Choosing N-representability conditions beyond P, Q and G: one C=C bond and two lone pairs of the anion C=[C-]O

The anion C₂H₃O⁻ (SMILES C=[C-]O, with its heavy atoms numbered from the left). Bond lengths in Å: C1–C2 1.34. We keep 8 electrons in 6 localized RHF/6-31G orbitals, and freeze the other 16. Filled in the mean field: 1 = σ(C1–C2), 2 = p(O), 3 = sp(C2), 4 = π(C1–C2). Empty: 5 = π*(C1–C2), 6 = σ*(C1–C2).

H = Σ h_pq E_pq + ½ Σ (pq|rs)(E_pq E_rs − δ_qr E_ps), where E_pq = a_p†a_q + b_p†b_q, and a and b annihilate up and down electrons. Our bounds are for this finite model, defined by these rounded integrals, with h_pq = h_qp, (pq|rs) = (qp|rs) = (rs|pq) and all others zero. Repulsion integrals under 5 were replaced by their mean field. All energies are in millihartree.
h11 = −3736, h22 = −2666, h33 = −2875, h44 = −2679, h55 = −2702, h66 = −2456, h13 = −64, h16 = 193, h24 = −108, h25 = 80, h36 = 67, h45 = 256
(11|11) = 755, (11|22) = 285, (11|33) = 430, (11|44) = 504, (11|55) = 513, (11|66) = 674, (22|22) = 737, (22|33) = 294, (22|44) = 247, (22|55) = 318, (22|66) = 290, (33|33) = 630, (33|44) = 344, (33|55) = 471, (33|66) = 452, (44|44) = 458, (44|55) = 433, (44|66) = 483, (55|55) = 514, (55|66) = 519, (66|66) = 655
(13|13) = 20, (14|14) = 62, (15|15) = 27, (16|16) = 143, (25|25) = 27, (34|34) = 18, (35|35) = 54, (36|36) = 30, (45|45) = 115, (46|46) = 26, (56|56) = 41
(11|13) = −18, (11|24) = 6, (11|25) = −37, (11|36) = −45, (11|45) = −6, (22|13) = −9, (22|16) = −37, (22|25) = 91, (22|36) = 15, (22|45) = −51, (33|13) = 25, (33|16) = −91, (33|24) = 20, (33|25) = −31, (33|36) = 22, (33|45) = −112, (44|13) = −8, (44|16) = 33, (44|25) = −31, (44|36) = −30, (44|45) = 42, (55|13) = 6, (55|16) = −47, (55|24) = 12, (55|25) = −33, (55|36) = −12, (55|45) = −53, (66|13) = −13, (66|16) = −11, (66|24) = 6, (66|25) = −37, (66|36) = −31, (66|45) = −9
(13|16) = −21, (13|36) = −8, (13|45) = −18, (14|15) = −8, (14|26) = −6, (14|34) = 8, (14|35) = −27, (14|46) = 11, (14|56) = 44, (15|34) = −14, (15|35) = 18, (15|46) = 23, (15|56) = −15, (16|24) = −14, (16|36) = −17, (16|45) = 97, (23|34) = 5, (23|35) = −9, (24|25) = −5, (24|45) = −18, (26|56) = −6, (34|35) = −29, (34|46) = −9, (34|56) = 9, (35|46) = 6, (35|56) = −23, (36|45) = −15

How cheaply can we bound the energy E of the lowest singlet to within 0.07? The variational 2-RDM (two-electron reduced density matrix) lower bound, or bootstrap, is a semidefinite program. Its unknowns are the one- and two-body moments (expectation values), and it minimizes ⟨H⟩ under conditions that the true state meets. The moments that it finds, the minimizer, need not be those of any state. They can be taken real, and averaged over spin rotations and the changes of orbitals' signs that leave H unchanged. We start with the sum rules ⟨N⟩ = 8, ⟨E_pq N⟩ = 8⟨E_pq⟩ and ⟨S²⟩ = 0, and with ⟨O†O⟩ ≥ 0 for every O that removes two electrons (the P condition), adds two (Q) or moves one (G). At each step we try further conditions, going on to larger ones, up to a limit, if none gains much. We shortlist them by their results, and from that list keep the cheapest that meets the target, or else the cheapest that gains at least nine tenths as much as the best.

For orbital 1, say, α1 = a1†a1, β1 = b1†b1, α1′ = 1 − α1, n1 = E11, m1 = 2 − n1, S1 is its spin, and z1 and d1 project on zero and double occupation. A configuration lists the number of electrons in each orbital. The upper bound comes from a trial state, here the lowest singlet eigenvector, at −13161.288. Its main configurations, with their weights rounded down, are 222200 96.2%, 222020 1.8%, 122111 0.75%, 220220 0.34%, 222110 0.28%, 022202 0.26%. Numbers are computed in floating point unless they are called proved. Proved bounds are rounded outwards. Unproved energies and gains can be off by 1 in their last digit, as we round them so that they add up. Working uses the printed numbers, an expectation value given without working uses the unrounded moments, and a 0 may be a small number rounded.

Step 1. P, Q and G give −13162.744, which leaves a gap of 1.456. We show a few of the moments, rounded, in units of 10⁻⁵. We mostly pick ones that differ a lot from the trial state's, or that a test below depends on.
moment | meaning | trial state | minimizer
z1 | σ(C1–C2) empty | 291 | 338
m1m3 | holes in σ(C1–C2) times holes in sp(C2) | 40 | 343
m1n6 | holes in σ(C1–C2) times electrons in σ*(C1–C2) | 1927 | 2244
n5n6 | electrons in π*(C1–C2) times electrons in σ*(C1–C2) | 950 | 1590
S5·S6 | spin correlation of π*(C1–C2) and σ*(C1–C2) | −279 | −402
E54² | a pair from π(C1–C2) to π*(C1–C2) | −26821 | −27819
E61² | a pair from σ(C1–C2) to σ*(C1–C2) | −10405 | −11343
Against the trial state, the minimizer changes the terms of H that move no electrons by +2.78. Among the others, it saves most on moving a pair from σ(C1–C2) to σ*(C1–C2) (−1.34), then a pair from π(C1–C2) to π*(C1–C2) (−1.15), then two electrons from σ(C1–C2) and π(C1–C2) to π*(C1–C2) and σ*(C1–C2) (−0.70).
With K = n5 + n6 electrons excited, ⟨K(K − 1)⟩/⟨K⟩ would be 1 for double excitations alone. It is 0.99 in the trial state and 1.14 in the minimizer, whose excitations come in larger bunches.

To find the numbered tests, we scan thousands of simple inequalities at the minimizer, and pick a few that it breaks, favouring short ones with a large estimated gain.

Erdahl's T2 condition is ⟨O†O + OO†⟩ ≥ 0 for any sum O of products of a creator followed by two annihilators. The three-body terms cancel.
(1) This tests the amplitude for moving two electrons from sp(C2) and π*(C1–C2) to π(C1–C2) and σ*(C1–C2) with the T2 operators u = b5†a1a6, v = b1†a1a4 and w = b4†a1a3, writing (u,v) for ⟨u†v + vu†⟩.
(u,u) = ⟨α1β5′α6 + α1′β5α6′⟩ = ⟨α6 + α1′β5 − α1′α6 − β5α6⟩ = 834 + 393 − 709 − 532 = −14, which is already impossible
(v,v) = ⟨α1β1′α4 + α1′β1α4′⟩ = ⟨β1′ − α1′β1′ + α1′α4′ − β1′α4′⟩ = 730 − 338 + 148 − 371 = 169
(w,w) = ⟨α1α3β4′ + α1′α3′β4⟩ = ⟨β4′ + α1′α3′ − α1′β4′ − α3′β4′⟩ = 2653 + 76 − 371 − 58 = 2300
(u,v) = ⟨−a6†b1†b5a4⟩ = 69
(u,w) = ⟨−a6†b4†b5a3⟩ = 304
(v,w) = ⟨−a4†b4†b1a3⟩ = −75
For O = 6u − 2v − w, (O,O) = 36(−14) + 4(169) + 2300 − 24(69) − 12(304) + 4(−75) = −3132, which is impossible. The trial state gives 1361.

(2) X = n6 − m1, the electrons in σ(C1–C2) and σ*(C1–C2) less 2, takes integer values, so X² ≥ X.
⟨X⟩ = ⟨n6 − m1⟩ = 1668 − 1460 = 208
⟨X²⟩ = ⟨m1 + n6 + 2 z1 + 2 d6 − 2 m1n6⟩ = 1460 + 1668 + 2(338) + 2(398) − 2(2244) = 112
⟨½X(X − 1)⟩ = ½(112) − ½(208) = −48, which is impossible. The trial state gives 88.

T1 is like T2, but for products of three annihilators. Braces limit O to some orbitals. Three sets in braces give the orbitals for each of O's three factors. Doublet or quartet limits O to that spin. We can ask that a few orbitals have a positive reduced density matrix, with only the electron numbers and spins that the other orbitals can complete. Its higher moments are new unknowns, shared with any other condition on those orbitals.
A condition's cost is its number of Lagrange multipliers: one for an equation or inequality, and r(r + 1)/2 for each spin block with r rows, which makes 2034 for P, Q and G. Its least eigenvalue is that of its matrix at the current minimizer, in the moments' units, with a row for each distinct product of operators. Its gain is the rise in the bound when we add it and solve again. A density matrix has a row for each allowed state. Higher moments are chosen to make the least eigenvalue as large as possible, even where kept conditions share them.
To search for good orbitals for a type of condition, we estimate the gains of many choices, solve with up to three of the most promising, and list the best. Other candidates may just take the orbitals of a numbered test. In all we solve with 11 conditions, and list 7.
condition | cost | least eigenvalue | gain
(1) with any coefficients | 6 | −78 | 0.067
(2) for every choice of orbitals | 15 | – | 0.032
density matrix of {1,6} | 15 | −6.0 | 0.032
doublet T1 on {1,3,6} | 36 | −73 | 0.094
T2 on {1,3}†{6}{1,3} | 46 | −100 | 0.139
T1 on {6}{1,3,4}{1,3,4,6} | 84 | −70 | 0.103
density matrix of {1,3,6} | 91 | −13 | 0.368
We keep the density matrix of {1,3,6}, and the gap falls to 1.088.

Step 2.
moment | meaning | trial state | minimizer
m4 | holes in π(C1–C2) | 4932 | 5232
z1 | σ(C1–C2) empty | 291 | 332
z4 | π(C1–C2) empty | 1897 | 2117
m4n5 | holes in π(C1–C2) times electrons in π*(C1–C2) | 8671 | 9426
E61² | a pair from σ(C1–C2) to σ*(C1–C2) | −10405 | −11247

(3) This tests the spins and occupations of σ(C1–C2), π(C1–C2) and π*(C1–C2) with the T2 operators u = b4†a4a5, v = b2†a2a5 and w = b1†a1a5.
(u,u) = ⟨α4β4′α5 + α4′β4α5′⟩ = ⟨α4′ − α4′β4′ − α4′α5 + β4′α5⟩ = 2616 − 2117 − 2576 + 2138 = 61
(v,v) = ⟨α2β2′α5 + α2′β2α5′⟩ = ⟨α2′ − α2′β2′ − α2′α5 + β2′α5⟩ = 33 − 23 − 33 + 28 = 5
(w,w) = ⟨α1β1′α5 + α1′β1α5′⟩ = ⟨α1′ − α1′β1′ − α1′α5 + β1′α5⟩ = 724 − 332 − 193 + 324 = 523
(u,v) = ⟨−a2†b4†b2a4⟩ = −6
(u,w) = ⟨−a1†b4†b1a4⟩ = −192
(v,w) = ⟨−a1†b2†b1a2⟩ = −1
For O = 3u + 2v + w, (O,O) = 9(61) + 4(5) + 523 + 12(−6) + 6(−192) + 4(−1) = −136, which is impossible. The trial state gives 85.

T2′ extends T2 by letting each of its two squares add its own single annihilators, on any of the same orbitals, to O.
We solve with 14 conditions, and list 7.
condition | cost | least eigenvalue | gain
(3) with any coefficients | 6 | −11 | 0.017
density matrix of {1,4,5} | 91 | −7.2 | 0.061
T2 on {1,2,4}†{5}{1,2,4} | 216 | −13 | 0.017
T2′ on {4,5}†{1,6}{4,5} | 336 | −128 | 0.128
doublet T1 on {1,5,6}{1,5,6}{3,4,5,6} | 351 | −77 | 0.143
T2 on {4,5}†{4,5}{1,3,6} | 378 | −137 | 0.251
T1 on {1,6}{4,5,6}{1,3,4,6} | 423 | −89 | 0.189
We keep T2 on {4,5}†{4,5}{1,3,6}, and the gap falls to 0.837.

Step 3.
moment | meaning | trial state | minimizer
m4 | holes in π(C1–C2) | 4932 | 5123
n5 | electrons in π*(C1–C2) | 5716 | 5919
z2 | p(O) empty | 22 | 23
S2·S4 | spin correlation of p(O) and π(C1–C2) | −8 | −20
E61E54 | electrons from σ(C1–C2) to σ*(C1–C2) and from π(C1–C2) to π*(C1–C2) | −15815 | −16142

(4) This tests the amplitude for moving two electrons from π(C1–C2) to p(O) and π*(C1–C2) with the T2 operators u = b2†a2a4 and v = b4†a2a5.
(u,u) = ⟨α2β2′α4 + α2′β2α4′⟩ = ⟨β2′ − α2′β2′ + α2′α4′ − β2′α4′⟩ = 38 − 23 + 0 − 13 = 2
(v,v) = ⟨α2β4′α5 + α2′β4α5′⟩ = ⟨α2′ − α2′β4′ − α2′α5 + β4′α5⟩ = 38 − 13 − 38 + 2035 = 2022
(u,v) = ⟨−a5†b2†b4a4⟩ = −103
For O = 20u + v, (O,O) = 400(2) + 2022 + 40(−103) = −1298, which is impossible. The trial state gives 163.

We solve with 16 conditions, and list 9.
condition | cost | least eigenvalue | gain
density matrix of {2,4,5} | 91 | −0.49 | 0.008
T2 on {1,3,6}†{5}{1,3} | 99 | −4.7 | 0.006
doublet T1 on {3}{1,3,6}{2,4,5} | 120 | −26 | 0.020
T2′ on {1,3,4}†{5}{1,4,5} | 297 | −9.1 | 0.005
density matrices of {1,3,5}, {1,4,5}, {2,4,5} and {2,4,6} | 364 | −2.5 | 0.121
T1 on {1,6}{3,4,6}{3,4,5,6} | 396 | −31 | 0.117
T2 on {2,4,5} | 423 | −4.2 | 0.007
T1 on {1,3,4,5,6} | 875 | −48 | 0.246
T2′ on {1,3,4}†{5,6}{1,4,5} | 1066 | −33 | 0.077
We keep T1 on {1,3,4,5,6}, and the gap falls to 0.591.

Step 4.
moment | meaning | trial state | minimizer
n5 | electrons in π*(C1–C2) | 5716 | 5839
z2 | p(O) empty | 22 | 28
m2n6 | holes in p(O) times electrons in σ*(C1–C2) | 2 | 68
S2·S4 | spin correlation of p(O) and π(C1–C2) | −8 | −21
E61E54 | electrons from σ(C1–C2) to σ*(C1–C2) and from π(C1–C2) to π*(C1–C2) | −15815 | −16124
Against the trial state, the minimizer changes the terms of H that move no electrons by +1.30. Among the others, it saves most on moving two electrons from σ(C1–C2) and π(C1–C2) to π*(C1–C2) and σ*(C1–C2) (−0.53), then a pair from π(C1–C2) to π*(C1–C2) (−0.49), then a pair from σ(C1–C2) to σ*(C1–C2) (−0.42).

(5) This tests the amplitude for moving an electron from π(C1–C2) to π*(C1–C2) with the T2 operators u = b2†a2a4 and v = b2†a2a5.
(u,u) = ⟨α2β2′α4 + α2′β2α4′⟩ = ⟨β2′ − α2′β2′ + α2′α4′ − β2′α4′⟩ = −0.3, which is already impossible
(v,v) = ⟨α2β2′α5 + α2′β2α5′⟩ = ⟨α2′ − α2′β2′ − α2′α5 + β2′α5⟩ = 8.9
(u,v) = ⟨−a5†a4α2′ + a5†a4β2′⟩ = 6.4
For O = 2u − v, (O,O) = 4(−0.3) + 8.9 − 4(6.4) = −17.9, which is impossible. The trial state gives 4.7.

We solve with 14 conditions, and list 9.
condition | cost | least eigenvalue | gain
density matrix of {2,4,6} | 91 | −1.8 | 0.020
density matrix of {2,4,5} | 91 | −0.62 | 0.007
density matrices of {1,3,5}, {1,4,5}, {2,4,5} and {2,4,6} | 364 | −2.0 | 0.065
T2 on {3,5,6}†{5,6}{1,3,5,6} | 786 | −16 | 0.017
T1 on {3,6}{1,3,5,6}{1,2,4,5,6} | 1008 | −0.82 | 0.002
density matrices of {1,3,4,5} and {1,4,5,6} | 1014 | −2.1 | 0.376
T2′ on {1,3,4,5}†{6}{1,3,4,5} | 1039 | −11 | 0.024
T2 on {1,3,4,5}†{5,6}{1,3,4,5,6} | 2486 | −15 | 0.062
all of T1 | 2695 | −17 | 0.061
We keep the density matrices of {1,3,4,5} and {1,4,5,6}, and the gap falls to 0.215.

Step 5.
moment | meaning | trial state | minimizer
m4 | holes in π(C1–C2) | 4932 | 4970
n5 | electrons in π*(C1–C2) | 5716 | 5769
n6 | electrons in σ*(C1–C2) | 1530 | 1561
E61² | a pair from σ(C1–C2) to σ*(C1–C2) | −10405 | −10527
E61E54 | electrons from σ(C1–C2) to σ*(C1–C2) and from π(C1–C2) to π*(C1–C2) | −15815 | −15926

We solve with 8 conditions, and list 6.
condition | cost | least eigenvalue | gain
density matrix of {3,4,5,6} | 507 | −0.89 | 0.064
doublet T1 | 2485 | −6.4 | 0.026
T2′ on {1,3,6}†{1,3,6}{2,4,5} | 2589 | −9.6 | 0.038
all of T1 | 2695 | −6.4 | 0.026
T2′ on {1,3,4,5,6}†{1,3,6}{4,5,6} | 5380 | −14 | 0.055
T2′ on {1,3,4,5,6}†{3,4,5,6}{1,2,3,4,6} | 16513 | −21 | 0.117
We keep T2′ on {1,3,4,5,6}†{3,4,5,6}{1,2,3,4,6}, and the gap falls to 0.098.

We stop here, as the conditions have grown too costly.

These five additions cost 18871, and fall short of the target. Leaving out each addition in turn would lose 0.004, 0.000, 0.000, 0.081 and 0.117. For comparison, P, Q and G would leave 0.588 with all of T1 at a cost of 2695, or 0.027 with all of T2′ at a cost of 30201.

For the conditions that we kept, the Lagrange multipliers write H as a constant plus terms with nonnegative expectation values (a sum-of-squares certificate, too long to print). Rounding them and the trial state, checking in exact arithmetic and rounding the result outwards proves −13161.386 ≤ E ≤ −13161.287.
Evaluating the certificate in the trial state shows where the remaining gap is, rounded so as to add up: 0.005 in P, 0.010 in Q, 0.034 in G, 0.002 in the density matrix of {1,3,6}, 0.014 in the density matrices of {1,3,4,5} and {1,4,5,6} and 0.033 in T2′ on {1,3,4,5,6}†{3,4,5,6}{1,2,3,4,6}. The other conditions have under 0.001 each.